CH₃ torsion in (Z)-1-bromopropene: the A–E splitting

The CH₃ group of (Z)-1-bromopropene (SMILES C/C=C\Br) turns about its C–C bond. In cm⁻¹, on 2π-periodic functions,

H = −5.4 d²/dφ² + V, V = 174(1 − cos 3φ)/2 + 11(1 − cos 6φ)/2.

V was fitted to MP2/def2-TZVP energies along a relaxed scan, and F = 5.4 comes from the reduced moment of inertia; the rounded numbers define H.

H mixes the waves exp(imφ) only within a class of m modulo 3. Let E_A and E_E be the lowest levels for m ≡ 0 and m ≡ 1, and bound δ = E_E − E_A. All claims are about this model, not about experiment.

Bounds, including derived ones, are rounded outwards (lower ones down, upper ones up). Widths, ratios and the difference of two Ritz values come from the printed numbers.

With c = cos 3φ, V = 98 − 87c − 11c² ≥ 0. The positive function exp(bc) has local energy Hψ/ψ = V + 48.6(bc − b²(1 − c²)). At b = 0.9 that is 58.634 − 43.26c + 28.366c², least at c = 0.763, so by Barta's inequality both levels are at least 42.14.

In plane waves the diagonal is 5.4m² + 92.5, and m is coupled to m ± 3 by −43.5 and to m ± 6 by −2.75. For E_E keep the 3 waves m = −2, 1, 4, whose diagonal entries are 114.1, 97.9, 178.9. The lowest eigenvector of this block is about (0.556, 0.783, 0.279), and gives E_E ≤ 51.5.

Since V ≥ 0 and E_E ≤ 51.5, on the omitted waves H − E_E is at least the diagonal matrix 5.4m² − 51.5, which is 83.5 at m = −5, 213.1 at m = 7, 294.1 at m = −8 and 488.5 at m = 10, and larger beyond. Eliminating them (a Schur complement) therefore takes at most Σₘ H_am H_mb/(5.4m² − 51.5) from the block, as a matrix in a and b. The corners lose 43.5²/83.5 + 2.75²/294.1 = 22.687 at m = −2 and 43.5²/213.1 + 2.75²/488.5 = 8.8951 at m = 4; the off-diagonal entries beside them lose 1.43 and 0.561, and the diagonal loses 0.126 at m = 1. With 40.9 subtracted from its diagonal, the lowered block has the positive pivots 50.51, 16.90, 1.0. So E_E ≥ 40.9.

Keeping more waves of least |m| in each class gives:

waves | E_A | E_E | δ | width/final δ | time
1 | ≤ 92.5 | ≤ 98.0 | no bound | – | 3 ms
3 | [44.01, 49.78] | [40.9, 51.5] | [−9, 8] | 69 | 7 ms
5 | [46.27, 46.40] | [46.48, 46.74] | [0.08, 0.47] | 1.6 | 10 ms
7 | [46.2956, 46.2970] | [46.5413, 46.5447] | [0.2443, 0.2491] | 0.020 | 30 ms
9 | [46.2957992, 46.2958064] | [46.541756, 46.541780] | [0.245949, 0.245981] | 0.00013 | 50 ms
11 | [46.2957997, 46.2957998] | [46.5417587, 46.5417589] | [0.2459589, 0.2459592] | 1.2×10⁻⁶ | 60 ms

With 1 wave the omitted floor, 48.6 at |m| = 3, is not above the rounded upper bound 92.5, so E_A has no Schur bound. Barta's bound misses E_A by 4.2, or 17 times δ, and the Schur bound overtakes it with 3 waves. The two levels' brackets separate with 5 waves. The difference of two Ritz values is no bound: with 3 waves it is 1.7. For (Z)-1-bromopropene the splitting is 7.3736 to 7.3737 GHz, 0.0455 of the free rotor's value 5.4 cm⁻¹.

Changing one thing at a time:

change | waves | E_A | δ | lower end/0.2459589
CD₃ (F = 2.76) | 13 | [34.250, 34.251] | [0.009634, 0.009635] | 0.0392
CT₃ (F = 1.88) | 15 | [28.643, 28.644] | [0.0008735, 0.0008736] | 0.00355
cos 6φ term dropped | 9 | [42.500, 42.501] | [0.271898, 0.271901] | 1.11
coefficient 174 lowered to 150 | 9 | [43.051, 43.052] | [0.3734, 0.3735] | 1.52
coefficient 174 raised to 200 | 11 | [49.542, 49.543] | [0.1598, 0.1599] | 0.650

Without the term in cos 6φ H is Mathieu's operator with q = 174/48.6 ≈ 3.58025. The deep-well formula 291.6·√(2/π)·q^(3/4)·exp(−4√q) gives 0.3127, which is 1.15 times the certified 0.271898.

Gaps and ratios use the printed bounds unless stated. Intermediate decimals and uncertified values are each rounded from full precision. The final splitting is the row with 11 waves.